Delsarte–Yudin and Cohn–Woo three-point bounds for 13 particles on the sphere S² with the Riesz repulsion 1/r⁶

N = 13 classical particles lie on the unit sphere in ℝ³, and r is the chord between two. The energy E sums 1/r⁶ over all 78 pairs, and E₀ is its minimum.

Bounds are rounded outwards (lower ones down, upper ones up). The percentages that pairs and triples leave or close come from the printed bounds, and shares of the slack are rounded so that they add up.

With t = x·y = 1 − r²/2, a pair has f(t) = 1/(2 − 2t)³. The zonal polynomials of S² are P₁ = t, P₂ = (3t² − 1)/2, P₃ = (5t³ − 3t)/2, P₄ = (35t⁴ − 30t² + 3)/8, P₅ = (63t⁵ − 70t³ + 15t)/8, P₆ = (231t⁶ − 315t⁴ + 105t² − 5)/16, … By the addition theorem, each structure factor S_k = 1 + (2/13) Σ_pairs P_k(t) is a sum of squares. For h = Σ c_k P_k,
E = 84.5 c₀ − 6.5 h(1) + Σ_pairs (f − h) + 6.5 Σ_(k≥1) c_k S_k,
so E₀ ≥ 84.5 c₀ − 6.5 h(1) if h ≤ f and c₁, c₂, … ≥ 0.

Where should h touch f? The uniform moments are ⟨t^j⟩ = 0, 1/3, 0, 1/5, 0, 1/7, … If S₁ to S_m vanished, a particle's 12 partners would have Σ t^j = 13⟨t^j⟩ − 1 = −1, 10/3, −1, 8/5, −1, 6/7, … up to j = m. Rule m, the Gauss or Radau quadrature for these sums, puts w partners at each root t of a polynomial. As f's derivatives are nonnegative, its Hermite interpolant there is an h ≤ f. Each has c_k ≥ 0, and proves E₀ ≥ 6.5 Σ w f. The last column is the rule's own 1 + Σ w P_(m+1)(t), which no real configuration can make negative. All entries are calculated from the unrounded t and w.
m | polynomial | t (w) | f(t) | lower bound | S_(m+1)
1 | 12t + 1 | −1/12 (12) | 0.09832 | 7.6 | −4.9
2 | (t + 1)(33t − 7) | −1 (2.93), 7/33 (9.08) | 0.01563, 0.2556 | 15.3 | −4.6
3 | 27t² + 6t − 7 | −0.632 (5.68), 0.410 (6.32) | 0.02874, 0.6088 | 26.06 | −2.2
4 | (t + 1)(35t² − 2t − 7) | −1 (1.16), −0.420 (5.59), 0.477 (5.25) | 0.01563, 0.04370, 0.8723 | 31.47 | −0.78
5 | 20t³ + 15t² − 6t − 3 | −0.898 (1.91), −0.341 (5.08), 0.489 (5.01) | 0.01828, 0.05180, 0.9389 | 32.50 | 3.2
At m = 6, the rule has a root outside (−1, 1). Rule 5 has S₇ = 3.5, S₈ = −1.7, S₉ = 0.55, S₁₀ = 0.83, S₁₁ = 0.74. Imposing S_k ≥ 0 up to k = 20 gives 32.77.

For an explicit h of degree 5, round the nodes to −0.9, −0.9, −0.3, −0.3, 0.5, 0.5 (doubled where h is tangent). Calculated unrounded and shown to 4 decimals, f's divided differences are
order 0: 0.0182, 0.0182, 0.0569, 0.0569, 1, 1
order 1: 0.0288, 0.0645, 0.1313, 1.1789, 6
order 2: 0.0595, 0.1114, 1.3095, 6.0264
order 3: 0.0866, 0.8558, 5.8962
order 4: 0.5494, 3.6003
order 5: 2.1792
h = 0.0182 + 0.0288(t + 0.9) + 0.0595(t + 0.9)² + 0.0866(t + 0.9)²(t + 0.3) + 0.5494(t + 0.9)²(t + 0.3)² + 2.1792(t + 0.9)²(t + 0.3)²(t − 0.5)
= 0.0739 + 0.0615t + 0.5838t² + 3.1049t³ + 4.6899t⁴ + 2.1792t⁵
= 1.2065 + 2.8584 P₁ + 3.0692 P₂ + 2.2105 P₃ + 1.072 P₄ + 0.2767 P₅.
Here f − h = (t + 0.9)²(t + 0.3)²(t − 0.5)² f⁽⁶⁾(ξ)/720 ≥ 0, h(1) = 10.6933 and E₀ ≥ 32.4.

Could real particles follow rule 5? Call its shells A, B, C. The polynomials ℓ_a = Σ ℓ_ak P_k that are 1 on shell a and 0 on the others are 0.2153 − 0.1917 P₁ + 0.863 P₂, 0.2295 − 0.8837 P₁ − 1.4415 P₂, 0.5552 + 1.0754 P₁ + 0.5784 P₂. Sums of their products would be uniform averages, so a pair in shell c, at t, would carry 13 Σ ℓ_ak ℓ_bk P_k(t)/n_k − ℓ_a(1)δ_bc − ℓ_b(1)δ_ac triangles with the other sides a and b, where n_k = 1, 3, 5 counts harmonics. The table uses the unrounded t and ℓ, and takes each triangle on one of its sides.
ab on c | Gram determinant | count
AA on A | −2.868 | 0.061
AB on A | −1.28 | −0.217
AC on A | −0.063 | 1.068
BB on A | −0.249 | 1.48
BC on A | 0.138 | 3.816
CC on A | −0.716 | 0.124
BB on B | 0.571 | 1.964
BC on B | 0.642 | 1.558
CC on B | 0.241 | 2.014
CC on C | 0.516 | 1.919
The count is negative for AB on A. The count is positive, although a negative determinant forbids the triangle, for AA on A, AC on A, BB on A and CC on A.

For three distinct particles x, y, z let u = x·y, v = x·z, p = y·z − uv and q = (1 − u²)(1 − v²). The zonal polynomials of the azimuths about x become Q₀ = 1, Q₁ = p, Q₂ = 2p² − q, Q₃ = 4p³ − 3pq, Q₄ = 8p⁴ − 8p²q + q², Q₅ = 16p⁵ − 20p³q + 5pq², … Averaged over triples, M_k[i, j] = 11⟨u^i v^j Q_k⟩ + ⟨u^(i+j) (1 − u²)^k⟩ is positive semidefinite, by the same addition theorem, and the Gram determinant requires q ≥ p². A semidefinite program adds this up to total degree D, and interval arithmetic verifies its bound.
D | moments | nearest shells t (w) with w > 0.06, uncertified | lower bound | seconds
10 | 66 | …, −0.9 (0.9), −0.49 (3.5), −0.17 (2.2), 0.43 (1.2), 0.51 (3.7) | 33.23 | 0.4
12 | 101 | …, −0.52 (2.5), −0.26 (2.8), 0.1 (0.3), 0.44 (2.5), 0.54 (2.4) | 33.91 | 0.7
14 | 146 | …, −0.43 (2.9), −0.19 (1.7), 0.3 (0.8), 0.49 (3), 0.56 (1.3) | 34.140 | 3.0
16 | 203 | …, −0.49 (2.7), −0.26 (2.3), 0.07 (0.5), 0.38 (1.4), 0.53 (3.4) | 34.356 | 21

The best of 1000 numerical descents has, numerically, the point group C2v, 6 kinds of site (4 + 2 + 2 + 2 + 2 + 1) and the Delaunay coordinations 4 (×1), 5 (×10), 6 (×2), with t from −0.998 to 0.602. Its verified energy gives 34.356 ≤ E₀ ≤ 35.115. Pairs alone leave 6.7% of the upper bound. Triples close 19.6% of that at D = 10, 48.6% at D = 12, 58.4% at D = 14 and 67.6% at D = 16, leaving 2.2%.

At D = 12 the gain over pairs (uncertified) falls to 95% without M₀, 2% without M₁, 51% without M₂, 47% without M₃ and 62% without M₄. It stays above 95% without any one of q ≥ p² and M₅. These tests don't cover the other constraints. At D = 16, S₁ to S₉ are 0.0019, 0.0030, 0.0026, 0.015, 0.18, 3.5, 1.7, 0.32, 0.12 in the relaxed optimum and 0.0015, 0.0022, 0.017, 0.0054, 0.28, 3.3, 1.7, 0.36, 0.052 in the trial. On the trial, the certificate's slack comes from penalized triangles (40%), M₄ (21%), M₀ (9%), M₂ (9%), M₁ (8%), M₃ (6%) and smaller terms (7%). No pair's slack can exceed the gap, so interval bounds on it show that a ground state has every r ≥ 0.65.